Quantum free energy of scalar vibrations on the hyperhoneycomb lattice at T = 1/10

The infinite hyperhoneycomb lattice has sites A, B, C and D in each cell (r₁,r₂,r₃). The bonds are A–B, A–B(0,−1,0), A–D(0,0,−1), B–C, C–D, C–D(−1,0,0) and their translates, where a bare letter means cell 0. Each site has one displacement u, with mass 2 on A and 1 on B, C, D. Bonds have energy ½κ(u − u′)², with κ = 1 on every bond. With ħ and Boltzmann's constant 1, bound W, the excess of the quantum over the classical free energy per mode.

Bounds are rounded outwards (lower ones down, upper ones up), and the gaps between them come from the printed numbers.

W is the mean of g = T ln(sinh y/y), y = 5√x, over the eigenvalues x = ω² of D, the matrix of force constants with each row divided by the mass of its site. As a sum of T ln(1 + x/ν²) over Matsubara frequencies ν, g(x) has derivatives of alternating sign. The largest absolute row sum of D is 6, so x ≤ 6.

Site A has three springs to mass 1, so Dᵢᵢ = 3/2 and (D²)ᵢᵢ = (3/2)² + 3×1/2 = 15/4.
Site B has two springs to mass 2 and one spring to mass 1, so Dᵢᵢ = 3 and (D²)ᵢᵢ = 3² + 2×1/2 + 1 = 11.
Site C has three springs to mass 1, so Dᵢᵢ = 3 and (D²)ᵢᵢ = 3² + 3×1 = 12.
Site D has one spring to mass 2 and two springs to mass 1, so Dᵢᵢ = 3 and (D²)ᵢᵢ = 3² + 1/2 + 2×1 = 23/2.

For k = 0, 1, …, the moments mₖ = ⟨xᵏ⟩ begin 1, 21/8, 153/16, 1269/32, 11233/64, 103461/128, 979137/256, 9451029/512. The means of (6 − x)xᵏ begin 27/8, 99/16, 567/32, 3995/64, 31335/128, 262395/256.

A Gauss, Radau or Lobatto rule replaces the spectrum by a few weighted nodes with the same moments up to order K, fixing none, one or both ends of x's range as nodes. The others are the roots of a polynomial that is orthogonal under the weight which vanishes at those ends. The rule integrates a Hermite interpolant of g, whose remainder has one sign, so rules with a node at 0 give lower bounds and the others upper bounds.
K = 1: Lobatto gives (9/16) g(0) + (7/16) g(6), so W ≥ 0.395.
   Gauss gives g(21/8), so W ≤ 0.532.
K = 2: Radau gives (19/68) g(0) + (49/68) g(51/14), so W ≥ 0.475.
   Radau gives (81/100) g(11/6) + (19/100) g(6) ≈ 0.3373 + 0.1719, so W ≤ 0.510.
K = 3: Lobatto gives (17/84) g(0) + 0.6889 g(63/22) + (5/46) g(6) ≈ 0 + 0.388 + 0.098, so W ≥ 0.486.
   Gauss, from the roots of 38x² − 207x + 180, gives 0.5301 g(1.086) + 0.4699 g(4.361) ≈ 0.152 + 0.348, so W ≤ 0.500.
K = 4: Radau, from the roots of 270x² − 1739x + 2256, gives (91/752) g(0) + 0.5119 g(1.801) + 0.36705 g(4.6400) ≈ 0 + 0.2106 + 0.2826, so W ≥ 0.4932.
   Radau, from the roots of 306x² − 1437x + 1028, gives 0.445222 g(0.880452) + 0.501593 g(3.81563) + (91/1711) g(6) ≈ 0.10920 + 0.34082 + 0.04813, so W ≤ 0.4982.
K = 5: Lobatto, from the roots of 37008x² − 209250x + 225865, gives 0.09098 g(0) + 0.455910 g(1.45257) + 0.4203 g(4.202) + 0.03279 g(6) ≈ 0 + 0.1612 + 0.3038 + 0.0297, so W ≥ 0.4947.
   Gauss, from the roots of 26208x³ − 219078x² + 492871x − 238164, gives 0.33886 g(0.6632) + 0.39896 g(2.797) + 0.262175 g(4.89920) ≈ 0.0669 + 0.2212 + 0.2090, so W ≤ 0.4971.
K = 6: Radau, from the roots of 476328x³ − 4422168x² + 11794680x − 8008775, gives 0.055606 g(0) + 0.369052 g(1.03747) + 0.36066 g(3.232) + 0.21468 g(5.0146) ≈ 0 + 0.10229 + 0.21999 + 0.17363, so W ≥ 0.49591.
   Radau, from the roots of 986364x³ − 7496460x² + 15033465x − 6448105, gives 0.2984 g(0.5880) + 0.36631 g(2.4225) + 0.318753 g(4.58962) + 0.01653 g(6) ≈ 0.05361 + 0.18452 + 0.24376 + 0.01496, so W ≤ 0.49685.

Gaps are relative to the last row's midpoint, W ≈ 0.497, and some odd K are skipped.
K | W ≥ | W ≤ | gap/W
6 | 0.49591 | 0.49685 | 0.19%
7 | 0.49614 | 0.49663 | 0.099%
8 | 0.49637 | 0.49659 | 0.044%
10 | 0.496485 | 0.496536 | 0.010%
12 | 0.496505 | 0.496519 | 0.0028%
14 | 0.4965108 | 0.4965148 | 0.00080%
16 | 0.4965123 | 0.4965135 | 0.00024%
These rules and 16 exact moments took 0.2 s. The Wigner–Kirkwood series begins with about 1.09375 − 3.32031 + 21.8564 − 181.378 ≈ −161.7, with growing terms. At K = 8, knowing only x ≤ 12 gives W ≤ 0.49661, and having no ceiling W ≤ 0.49663, which multiply the gap by 1.1 and 1.2.

Doubling the mass of every B changes the moments to 1, 9/4, 59/8, 459/16, 3907/32, …, and K = 16 then gives 0.4449686 ≤ W′ ≤ 0.4449698. The reduced isotopic partition-function ratio r per B has ln r = 4(W − W′)/T, so 2.061700 ≤ ln r ≤ 2.061796, where Bigeleisen and Mayer's first-order formula gives 6.25.